Laser alignment of TeO₂ at 30 GW/cm²

Treat TeO₂ as a rigid rotor with polarizabilities 8.13, 5.99 and 4.66 Å³ along its principal axes of inertia a, b and c (B3LYP/def2-TZVPPD), in a linearly polarized, nonresonant laser. With no angular momentum about the polarization, a state is a function of the polarization's direction n = (x, y, z) in that frame. In GHz, with L = −i n×∇ on the unit sphere, rounded rotational constants, a coupling of 0.3163 per Å³·GW/cm² and an isotropic shift dropped,

H = 18.7 L_x² + 7.29 L_y² + 5.24 L_z² − 32.9x² − 12.6y².

Ignoring nuclear spin, bound the ground level E, the distance δ to the lowest level that is odd under n → −n, and the alignment ⟨x²⟩. All claims are about this model, not about experiment.

Bounds, including derived ones, are rounded outwards (lower ones down, upper ones up). Percentages come from the printed numbers.

Write X = x², Y = y² and Z = z², so that X + Y + Z = 1. Since ‖(iL_x − w·yz)ψ‖² ≥ 0, L_x² ≥ w(Z − Y) − w²YZ for any real w, and cyclically for the other axes. The choices w = (−0.175, 1.377, −1.294) give

18.7 L_x² ≥ −3.2725(Z − Y) − 0.5726875YZ,
7.29 L_y² ≥ 10.03833(X − Z) − 13.82278041ZX,
5.24 L_z² ≥ −6.78056(Y − X) − 8.77404464XY,

so H ≥ U ≈ −16.081X − 16.108Y − 13.311Z − 0.573YZ − 13.823ZX − 8.774XY. A quadratic on a triangle is lowest at a corner, or at a stationary point of an edge or of the inside. The corners give −16.081, −16.108 and −13.311, and the stationary points −18.290 at (0.6, 0, 0.4) and −18.288 at (0.498, 0.502, 0). Hence E ≥ −18.30, where the potential alone gives −32.9.

The table shows what each square is worth, with the other w's optimized again. If the w's add to zero, U is the local energy of the exponential of a quadratic form, as in Barta's method. Slack is the distance to the best upper bound below, −17.055730, relative to the zero-point energy 15.8.

choice | bound | slack
all three free | −18.30 | 7.9%
sum zero: (−0.149, 1.4, −1.251) | −18.32 | 8.0%
without 18.7 L_x² | −18.55 | 9.5%
without 7.29 L_y² | −21.79 | 30%
without 5.24 L_z² | −20.63 | 23%

Here the third free parameter gains almost nothing over Barta's form.

From above, a constant has energy −45.5/3, so E ≤ −15.16, too high by 12% of the zero-point energy. To converge, keep the spherical harmonics of one parity up to degree J (Ritz's upper bound), and among the rest replace the potential by −32.9. That lowers H and leaves only degree J + 2 coupled, while higher degrees lie above 5.24(J + 4)(J + 5) − 32.9.

J (even, odd) | E | odd level | δ | time
0, 1 | [−18.0, −15.1] | [−10.66, −9.72] | [4.4, 8.3] | 9 ms
2, 3 | [−17.059, −17.036] | [−10.4804, −10.4772] | [6.555, 6.582] | 10 ms
4, 5 | [−17.055760, −17.055730] | [−10.4801143, −10.4801120] | [6.57561, 6.57565] | 10 ms

This passes the three squares at J = 0. Without the laser δ would be 12.53, so it is now 0.52 of that. E is concave in the coefficient 32.9 of −x², with slope −⟨x²⟩. It is at least −16.91376 at 32.6 and −17.19829 at 33.2, and at most −17.05573 midway. So (−16.91376 + 17.05573)/0.3 ≤ ⟨x²⟩ ≤ (−17.05573 + 17.19829)/0.3, and the a axis of TeO₂ has 0.4732 ≤ ⟨x²⟩ ≤ 0.4752. The last Ritz state has means (0.474, 0.272, 0.254) for (X, Y, Z), uncertified.

Gaps and ratios use the printed bounds unless stated. Intermediate decimals and uncertified values are each rounded from full precision.